Consistent marginals for the spin-1 Heisenberg chain with four-spin exchange

Each site n ∈ ℤ has a spin Sₙ of length 1 (ħ = 1), and

H = Σₙ [Sₙ·Sₙ₊₁ + 0.25 (Sₙ·Sₙ₊₁)(Sₙ₊₂·Sₙ₊₃)].

Bound the ground-state energy per site, e, by requiring a cluster's density matrix to look translation invariant.

Gaps and percentages come from the printed, rounded numbers, unless stated otherwise.

On S₁…S₄, sharing each term equally among its copies gives

K = (1/3) (S₁·S₂ + S₂·S₃ + S₃·S₄) + (1/4) (S₁·S₂)(S₃·S₄),

whose translates add up to H. The lowest sectors of K begin at −0.887 for total spin 0 (3 multiplets), −0.967 for 1 (6) and −1.162 for 2 (6). So e ≥ −1.162 (bounds are verified and rounded outwards). Averaged over translations, the true state has the same reduced density matrix (marginal) on S₁S₂S₃ and S₂S₃S₄, and minimizing ⟨K⟩ under that condition raises the bound to −0.947. To see what matters, each row below requires one more operator to have the same mean on all its copies in the cluster. Each was picked for its gain and simplicity, from up to 13 tried at that step.

operator | copies' means in the previous optimal density matrix | e ≥ | part of the full gain so far
Sₙ·Sₙ₊₁ | −0.45, −1.58, −0.45 | −0.984 | 83%
(Sₙ·Sₙ₊₁)² | 2.43, 2.03, 2.43 | −0.948 | 99.5%

The multipliers of these conditions add terms that cancel between translates. Rounded, they give the certificate

K′ = 0.5 S₁·S₂ + 0.5 S₃·S₄ + 0.25 (S₁·S₂)(S₃·S₄) + 0.05 (S₁·S₂)² − 0.1 (S₂·S₃)² + 0.05 (S₃·S₄)².

The lowest sectors of K′ begin at −0.885 for total spin 0, −0.946 for 1 and −0.9544 for 2. So e ≥ −0.955. The last row's −0.948 uses the multipliers before rounding, and the full −0.947 uses all the conditions, in separate certificates.

On S₁…S₅, equal shares give −1, and equal marginals on S₁…S₄ and S₂…S₅ give −0.9075.

operator | copies' means in the previous optimal density matrix | e ≥ | part of the full gain so far | lost if only this row is dropped (from unrounded values)
Sₙ·Sₙ₊₁ | −2.00, 0.00, 0.00, −2.00 | −0.9148 | 92% | 0.5%
{Sₙ·Sₙ₊₁, Sₙ₊₁·Sₙ₊₂} (anticommutator) | 2.70, 3.01, 2.70 | −0.9131 | 94% | 0.9%
{Sₙ₊₁·Sₙ, Sₙ·Sₙ₊₂} (anticommutator) | −2.44, −2.10, −2.08 | −0.9128 | 94% | under 0.1%
Sₙ·Sₙ₊₂ | 0.577, 0.629, 0.607 | −0.9110 | 96% | 4%
(Sₙ·Sₙ₊₁)² | 2.25, 2.19, 2.16, 2.27 | −0.9085 | 99% | 3%

Rounded, the multipliers of these conditions give

K″ = 0.234 S₁·S₂ + 0.27 S₂·S₃ + 0.259 S₃·S₄ + 0.237 S₄·S₅ + 0.125 (S₁·S₂)(S₃·S₄) + 0.125 (S₂·S₃)(S₄·S₅) + 0.007 {S₁·S₂, S₂·S₃} − 0.014 {S₂·S₃, S₃·S₄} + 0.007 {S₃·S₄, S₄·S₅} − 0.001 {S₂·S₁, S₁·S₃} + 0.004 {S₃·S₂, S₂·S₄} − 0.003 {S₄·S₃, S₃·S₅} − 0.06 S₁·S₃ + 0.123 S₂·S₄ − 0.063 S₃·S₅ + 0.024 (S₁·S₂)² − 0.021 (S₂·S₃)² − 0.028 (S₃·S₄)² + 0.025 (S₄·S₅)².

The lowest sectors of K″ begin at −0.908 for total spin 0, −0.9086 for 1 and −0.9096 for 2. So e ≥ −0.9096. The last row's −0.9085 uses the multipliers before rounding, and the full −0.9075 uses all the conditions, in separate certificates.

Matrix-product states of bond dimension χ give e ≤ −0.889 (χ = 2), −0.895 (χ = 4), −0.9027 (χ = 8), −0.9037 (χ = 16) and −0.9038 (χ = 32). The best product state found has −0.7500, so the correlation energy is about 0.1538. The table's three lower bounds impose no condition, equal means for the terms of H, and equal marginals. The gap from the third to −0.9038 is given relative to the correlation energy.

cluster | states | no condition | terms of H | marginals | gap | time
S₁…S₄ | 81 | −1.162 | −0.984 | −0.947 | 28% | 0.1 s
S₁…S₅ | 243 | −1 | −0.9148 | −0.9075 | 2.4% | 0.2 s
S₁…S₆ | 729 | −1.150 | −0.9087 | −0.9071 | 2.1% | 0.3 s
S₁…S₇ | 2187 | −1.072 | −0.9080 | −0.9071 | 2.1% | 4 s

Hence −0.9071 ≤ e ≤ −0.9038. The lower bound comes from the marginals on S₁…S₆, by a separate certificate that is not printed. On S₁…S₇, operators outside H close 21% of the gap left at −0.9080.

uncertified mean | optimum on 4 spins | on 7 | trial state
Sₙ·Sₙ₊₁ | −1.223 | −1.359 | −1.383
(Sₙ·Sₙ₊₁)(Sₙ₊₂·Sₙ₊₃) | 1.106 | 1.809 | 1.915
(Sₙ·Sₙ₊₁)² | 2.317 | 2.170 | 2.223

The optimum has entropy 2.45 bits on S₁…S₄ but 2.86 on S₁S₂S₃, a drop that no translation-invariant state can have. On S₁…S₇ the drop is 1.6 bits.

With coefficient g on O = (Sₙ·Sₙ₊₁)(Sₙ₊₂·Sₙ₊₃), equal marginals within S₁…S₆ and freshly optimized trial states with χ ≤ 16 give:

g | e ≥ | e ≤ | product state | gap | ⟨O⟩ at the optimum | in the trial state
0.125 | −1.164 | −1.149 | −0.875 | 5.5% | 2.147 | 1.998
0.25 | −0.9071 | −0.9037 | −0.7500 | 2.2% | 1.809 | 1.919
0.375 | −0.948 | −0.900 | −0.625 | 17% | −1.071 | −0.921
0.5 | −1.095 | −1.033 | −0.500 | 12% | −1.245 | −1.159
0.75 | −1.423 | −1.343 | −0.750 | 13% | −1.356 | −1.291